Weighted clusters for the spin-1/2 ring-exchange model on the rhombus-decorated diamond lattice, K = −0.2

Spins 1/2 sit on the infinite diamond lattice with every bond replaced by two paths of two bonds. Its 3D cell has ten sites (A1, A2, B1 to B8), and B7(0,0,−1) is B7 shifted by (0,0,−1) cells. Each cell's 16 bonds are equivalent, with J = 1: A1–B1, A1–B2, A1–B3, A1–B4, A1–B5, A1–B6, A1–B7(0,0,−1), A1–B8(0,1,0), A2–B1, A2–B2, A2–B3(0,−1,0), A2–B4(0,0,1), A2–B5(−1,0,0), A2–B6(−1,0,0), A2–B7, A2–B8.
H = Σ J Sᵢ·Sⱼ + K Σ R counts each bond once, with K = −0.2 and ħ = 1. Each cell has a term R on the rings A1–B1–A2–B2, A1–B3–A2(0,1,0)–B8(0,1,0), A1–B4–A2(0,0,−1)–B7(0,0,−1) and A1–B5–A2(1,0,0)–B6. It is the cyclic permutation of the four spins plus its inverse. Bound the ground-state energy per site, e.

Bounds are rounded outwards (lower ones down, upper ones up), and a tiny safety margin can shift even round values. Gaps and percentages come from the printed numbers.

Let c be the mean of ⟨S·S⟩ over the bonds and r that of ⟨R⟩ over the rings. Then e = 1.6 c − 0.08 r. One bond has S·S = −3/4, 1/4 at total spin 0, 1, with levels −0.75, 0.25. R lies between −2 and 2. Term by term, e ≥ −(8/5) × 0.75 − (2/5) × 0.4 = −1.3600.

Any state bounds e from above. These repeat a unit along the given cell vectors, perhaps with commuting or disjoint gates on top, so that interval arithmetic can evaluate them on the infinite lattice.
optimized unit | repeated by | e ≤
ten unentangled spins | (1,0,0) (0,1,0) (0,0,1) | −0.4 + 10⁻⁶
two 10-site clusters | (1,0,0) (1,−1,1) (0,1,1) | −0.4665
two 10-site clusters joined by four 4-site gates | (1,0,0) (0,1,2) (0,1,0) | −0.5047

For Anderson's cluster bound, spread one cell's total couplings, 16 for c and −0.8 for r, over the matching terms in a cluster, to make an operator W. Averaged over its symmetry copies, ⟨W⟩ = 10e in the ground state, so e ≥ λ/10 for its lowest eigenvalue λ. The weights can be tuned, and other terms added with weights that cancel over equivalent places, since neither changes that average. These are six of 22 clusters tried with tuned weights, each the best trade-off of bound and simplicity in its size range, except V, picked as a weaker contrast:
I, a square: A1, B1, A2, B2
II, A1 with five of its eight neighbours and one further site: A1, B1, B2, B3, B5, B7(0,0,−1), A2
III, A1 with seven of its eight neighbours and three further sites: A1, B1, B3, B5, B7(0,0,−1), B4, B6, B8(0,1,0), A2(1,0,0), A2(0,1,0), A2(0,0,−1)
IV, A1 with its eight neighbours and four further sites: A1, B1, B2, B3, B4, B5, B6, B7(0,0,−1), B8(0,1,0), A2, A2(1,0,0), A2(0,1,0), A2(0,0,−1)
V, a bond with five of its eight neighbours and six further sites: A1, B1, A2, B2, B4, B6, B8(0,1,0), A2(1,0,0), A2(0,1,0), A2(0,0,−1), B7, B3(0,−1,0), B5(−1,0,0)
VI, A1 with seven of its eight neighbours and six further sites: A1, B1, B3, B5, B7(0,0,−1), B4, B6, B8(0,1,0), A2(1,0,0), A2(0,1,0), A2(0,0,−1), B1(1,0,0), B1(0,1,0), B1(0,0,−1)

The table has certified lower bounds on e, with the number of free weights in brackets. The gap is from a row's best bound to the best trial state's energy, relative to 0.4847, that state's depth below the infinite-temperature energy −0.02.
cluster | sites | bonds | equal weights | tuned weights | added pair terms | added four-site terms | gap | seconds
I | 4 | 4 | −0.9601 | none free | none free | none free | 94% | <0.1
II | 7 | 7 | −0.7070 | −0.6059 (4) | −0.5972 (5) | −0.5891 (8) | 17% | 0.1
III | 11 | 13 | −0.6711 | −0.5333 (4) | −0.5327 (9) | −0.5297 (121) | 5.2% | 14
IV | 13 | 16 | −0.6638 | −0.5143 (1) | none free | none free | 2.0% | 0.8
V | 13 | 13 | −0.7390 | −0.6055 (6) | −0.5827 (16) | −0.5642 (150)* | 12% | 45
VI | 14 | 16 | −0.6291 | −0.5333 (5) | −0.5293 (13) | not run | 5.1% | 6
A * marks a search that stopped early. On IV, tuned weights close 94% of the gap from −0.6638, added pair terms none and added four-site terms none. The 13 sites of IV beat the 14 of VI by 0.015.

Number the sites of IV from 1 to 13. Each row's terms share its weight evenly.
for | terms | equal weight | mean in a ground state of that W | tuned weight
c | 1–2, 1–3, 1–4, 1–5, 1–6, 1–7, 1–8, 1–9 | 8 | −0.265 | 16.45
c | 2–10, 3–10, 4–12, 5–13, 6–11, 7–11, 8–13, 9–12 | 8 | −0.497 | −0.45
r | 1–2–10–3, 1–4–12–9, 1–5–13–8, 1–6–11–7 | −0.8 | 0.680 | −0.8
Equal weights let c be −0.497 on 2–10 but −0.265 on the equivalent 1–2. Tuning gives these two terms the weights −0.056 and 2.1, and both means become −0.307 in a mixture of the tuned W's lowest states. For total Sᶻ = 1/2, 3/2, 5/2, 7/2, 9/2, W's lowest levels are −5.1429, −5.1429, −5.1427, −5.1337, −5.1035, and no other sector goes below the least of them. With these rounded weights, interval Cholesky factorization proves W ≥ −5.1430, so e ≥ −0.5143.

So −0.5143 ≤ e ≤ −0.5047, which is 0.1047 to 0.1143 below the unentangled state's −0.4. Diagonalizing 20 sites with periods (1,0,0) (1,−1,1) (0,1,1) gives an uncertified −0.5125.
uncertified mean | optimum of cluster IV | best trial state | difference × coefficient in e
c | −0.3074 | −0.3029 | 0.0072
r | 0.2799 | 0.2517 | 0.0023
The last column adds up to 0.0095, which differs from cluster IV's gap of 0.0096 owing to rounding.

Retuning cluster IV, without added terms, at other values of K gives these bounds, beside its uncertified means:
K | e ≥ | c | r
−0.8 | −0.6387 | −0.26 | 0.71
−0.6 | −0.5865 | −0.28 | 0.59
−0.4 | −0.5440 | −0.29 | 0.46
0 | −0.5001 | −0.31 | 0.07
0.2 | −0.5031 | −0.31 | −0.16
0.6 | −0.5725 | −0.26 | −0.67
Used as a trial state at another K, the original ground state has energy e + (0.4 r)(K + 0.2), which can't be below that row's bound. Since e ≤ −0.5047, K = 0 gives r ≥ (−0.5001 + 0.5047)/0.08 ≥ 0.057 and K = −0.4 gives r ≤ (−0.5440 + 0.5047)/(−0.08) ≤ 0.492.